Bounds on the addition energy of a complete bipartite graph of 2 and 5 sites in the extended Hubbard model

The seven sites have one orbital each, and the 10 bonds are 2–3, 1–3, 1–4, 1–5, 1–6, 1–7, 2–4, 2–5, 2–6 and 2–7. The Hamiltonian is H = −t Σ hᵢⱼ + U Σ nᵢ↑nᵢ↓ + V Σ (nᵢ − 1)(nⱼ − 1), where hᵢⱼ = Σσ (c†ᵢσ cⱼσ + h.c.) hops along a bond. Here t = 1, U = 6 and V = 1.5 on the bonds, so energies are in units of t.

E(N) is the lowest energy of this finite lattice model with N electrons and any spin. We bound Δ = E(5) + E(3) − 2E(4).

Bounds are rounded outwards (lower ones down, upper ones up, after a tiny safety margin that can shift even round values). Differences and percentages come from the printed numbers.

The one-electron levels are ±3.162 and 0 (five times), so four free electrons leave an open shell, with two in the five orbitals at 0. The interaction alone is least for occupations such as 2100000, 2200000 and 2210000, with 3, 4 and 5 electrons.

energy | N = 3 | N = 4 | N = 5 | second difference
free electrons | −6.324 | −6.324 | −6.324 | 0.000
least interaction energy | −1.5 | −3 | 0 | 4.5
best determinant found (upper bounds) | −5.540 | −6.908 | −4.582 | 3.694
numerical eigenvector (upper bounds) | −5.716 | −7.007 | −4.846 | 3.452

The numerical eigenvectors have spins 1/2, 0 and 1/2. To prove Δ > 0, lower bounds on E(3) and E(5) must add up to more than 2×(−7.007) = −14.014. For each N we minimize ⟨H⟩ over moments for which ⟨A†B⟩ is a positive semidefinite matrix and ⟨A†(Σnᵢ − N)⟩ = 0, averaging over the 240 permutations of the sites that preserve H, and verify the dual solution in interval arithmetic. For N = 3 and 5 every multiplet has a member with total Sᶻ = ½, so that is fixed too. Operators that lead to an impossible sector are set to annihilate the state. Rung 0 draws A and B from 1, cᵢσ, nᵢ, nᵢ↑nᵢ↓, cᵢ↑cᵢ↓ and the spins Sᵢ, and each later rung adds a family, all together with adjoints, spin-rotated images and i ↔ j.

rung | added | most moments | seconds | E(3) ≥ | E(4) ≥ | E(5) ≥ | Δ ≥ | Δ ≤
0 | – | 39 | 0.2 | −7.001 | −8.001 | −6.325 | 0.688 | 5.440
1 | nᵢ↓cᵢ↑ on the 7 sites | 53 | 0.2 | −6.943 | −7.901 | −6.099 | 0.972 | 5.240
2 | c†c and cc on all 21 pairs (the D, Q and G conditions) | 106 | 0.9 | −5.717 | −7.023 | −4.928 | 3.369 | 3.484
3 | Sᶻᵢcⱼ↑ + S⁻ᵢcⱼ↓ on the 10 bonds | 128 | 1.1 | −5.717 | −7.022 | −4.926 | 3.371 | 3.482
4 | nᵢcⱼ↑ on the 10 bonds | 164 | 1.4 | −5.717 | −7.011 | −4.872 | 3.425 | 3.460
5 | c†ⱼ↓cᵢ↑cᵢ↓ on the 10 bonds | 202 | 1.8 | −5.717 | −7.009 | −4.864 | 3.433 | 3.456
6 | Sᶻᵢcₖ↑ + S⁻ᵢcₖ↓ on the 11 pairs i, k two bonds apart | 228 | 2.5 | −5.717 | −7.009 | −4.857 | 3.440 | 3.456

Rung 0 is the first to prove Δ > 0. By the last, four electrons are favoured over both 3 and 5 for every chemical potential between −7.007 + 5.717 = −1.290 and −4.857 + 7.007 = 2.150. Rung 2 shows that the determinants' 3.694 is too high. The last brackets on the three energies are 0.001, 0.002 and 0.011 wide, which makes that on Δ 0.016 wide, or 0.46% of the trial states' |Δ|.

Rung 6 gives these bounds when it is told less about the sector.

rung 6 with | E(3) ≥ | E(4) ≥ | E(5) ≥ | Δ ≥ | Δ ≤
no condition on Sᶻ | −5.718 | −7.009 | −4.872 | 3.424 | 3.456
only ⟨Σnᵢ⟩ = N | −5.718 | −7.013 | −6.196 | 2.100 | 3.464

These are some of the last rung's uncertified moments, with the symmetry-averaged trial states' in brackets.

moment | N = 3 | N = 4 | N = 5
⟨n₁⟩ | 1.203 (1.203) | 1.705 (1.705) | 1.590 (1.597)
⟨n₃⟩ | 0.119 (0.119) | 0.118 (0.118) | 0.364 (0.361)
Σ⟨nᵢ↑nᵢ↓⟩ | 0.517 (0.517) | 1.438 (1.439) | 1.237 (1.249)

Around other electron numbers, rung 6 gives:

N | E(N) ≥ | E(N) ≤ | Δ ≥ | trial Δ | Δ ≤
2 | −1.985 | −1.984 | – | – | –
3 | −5.717 | −5.716 | 2.438 | 2.441 | 2.443
4 | −7.009 | −7.007 | 3.440 | 3.452 | 3.456
5 | −4.857 | −4.846 | −2.191 | −1.818 | −1.796
6 | −4.874 | −4.503 | 0.581 | 0.616 | 1.358
7 | −3.568 | −3.544 | 3.340 | 4.082 | 4.130
8 | 1.126 | 1.497 | – | – | –